Anisotropic chiral Rabi model with a Kerr term and a cross-Kerr term: seventh level of a sector

A doublet (σz = ±1, σ₊ = σ₋† = |↑⟩⟨↓|) couples to untruncated oscillators a and b. In units of a's quantum,
H = a†a + 0.75b†b + 1.5σz + 0.5a†²a² + 0.1a†a b†b + (aσ₊ + a†σ₋) + 0.4(b†σ₊ + bσ₋).
Enclose the seventh-lowest eigenvalue E among the states that H connects to |0,0,↓⟩ (no quanta in a, none in b).

Bounds are rounded outwards (lower ones down, upper ones up). Gaps come from the printed numbers.

aσ₊ annihilates |0,0,↓⟩, and b†σ₊ and a†σ₋ alternately generate |0,0,↓⟩, |0,1,↑⟩, |1,1,↓⟩, |1,2,↑⟩, |2,2,↓⟩, …. In this chain d(n) = ⟨n|H|n⟩ and β(n) = ⟨n−1|H|n⟩², counting sites from 0.
|j,j,↓⟩: d(2j) = j + 0.75j − 1.5 + 0.5j(j−1) + 0.1j² = 0.6j² + 1.25j − 1.5, β(2j) = j.
|j,j+1,↑⟩: d(2j+1) = j + 0.75(j+1) + 1.5 + 0.5j(j−1) + 0.1j(j+1) = 0.6j² + 1.35j + 2.25, β(2j+1) = 0.16(j+1).
Thus d = −1.5, 2.25, 0.35, 4.2, 3.4, 7.35, 7.65, 11.7, … and β = 0, 0.16, 1, 0.32, 2, 0.48, 3, 0.64, ….

For any weight q > 0, a link can lower the energy by at most qψ(n)² + (β/q)ψ(n−1)², by a completed square. So H ≥ diag R, with R(n) = d(n) − q(n) − β(n+1)/q(n+1) and q(0) = 0. For the tail, q(2j) = 0.8j and q(2j+1) = 0.32(j+1) give
R(2j) = 0.6j² + 1.25j − 1.5 − 0.8j − 0.5 = 0.6j² + 0.45j − 2,
R(2j+1) = 0.6j² + 1.35j + 2.25 − 0.32(j+1) − 1.25 = 0.6j² + 1.03j + 0.68.
Beyond site 10, R(n) ≥ R(11) = 20.83 ≥ x = 9.079, so there the pivots of H − x, eliminated inwards by p(n) = d(n) − x − β(n+1)/p(n+1), are at least q(n). From q(11) = 1.92, rounding down:
p(10): 10.671 − 0.96/1.92 → 10.171
p(9): 8.171 − 5/10.171 → 7.679
p(8): 4.021 − 0.8/7.679 → 3.916
p(7): 2.621 − 4/3.916 → 1.599
p(6): −1.429 − 0.64/1.599 → −1.83
p(5): −1.729 + 3/1.83 → −0.09
p(4): −5.679 + 0.48/0.09 → −0.346
p(3): −4.879 + 2/0.346 → 0.901
p(2): −8.729 − 0.32/0.901 → −9.085
p(1): −6.829 + 1/9.085 → −6.719
p(0): −10.579 + 0.16/6.719 → −10.556
With six negative pivots, Sylvester's law of inertia allows at most six levels below x, so E ≥ 9.079.

Cutting the chain after site 10 can only raise each level (Ritz). At x = 9.081, rounding up:
p(10): 10.669 → 10.669
p(9): 8.169 − 5/10.669 → 7.701
p(8): 4.019 − 0.8/7.701 → 3.916
p(7): 2.619 − 4/3.916 → 1.598
p(6): −1.431 − 0.64/1.598 → −1.831
p(5): −1.731 + 3/1.831 → −0.092
p(4): −5.681 + 0.48/0.092 → −0.463
p(3): −4.881 + 2/0.463 → −0.561
p(2): −8.731 + 0.32/0.561 → −8.16
p(1): −6.831 + 1/8.16 → −6.708
p(0): −10.581 + 0.16/6.708 → −10.557
Seven are negative, so E < 9.081.

Likewise, with more digits and enough sites to converge, for levels 1 to 8:
level | uncoupled | lower | upper
1 | −1.5 | −1.5492 | −1.5491
2 | 0.35 | −0.1349 | −0.1348
3 | 2.25 | 2.2648 | 2.2649
4 | 3.4 | 2.7344 | 2.7345
5 | 4.2 | 5.1546 | 5.1547
6 | 7.35 | 5.8932 | 5.8933
7 | 7.65 | 9.0800 | 9.0801
8 | 11.7 | 10.4593 | 10.4594
Levels 3 and 4 stay at least 0.469 apart.

Levels 6 to 8 have the mean spacing D ≈ 2.28. Each row is a separate certificate, whose pivots keep more digits than the worked ones.
last site kept | lower (pivots) | upper (chain cut there) | gap/D | time
6 | 9.03 | 9.28 | 0.11 | 4 ms
7 | 9.053 | 9.152 | 0.043 | 4 ms
8 | 9.067 | 9.083 | 0.0070 | 4 ms
9 | 9.07975 | 9.08024 | 2.1e-4 | 4 ms
10 | 9.0800643 | 9.0800727 | 3.7e-6 | 3 ms
11 | 9.080071546 | 9.080071641 | 4.2e-8 | 3 ms

The uncertified eigenvector's largest weights are 46% on |2,3,↑⟩, 41% on |3,3,↓⟩ and 10% on |3,4,↑⟩, with ⟨a†a⟩ ≈ 2.56, ⟨b†b⟩ ≈ 3.12 and ⟨σz⟩ ≈ 0.116.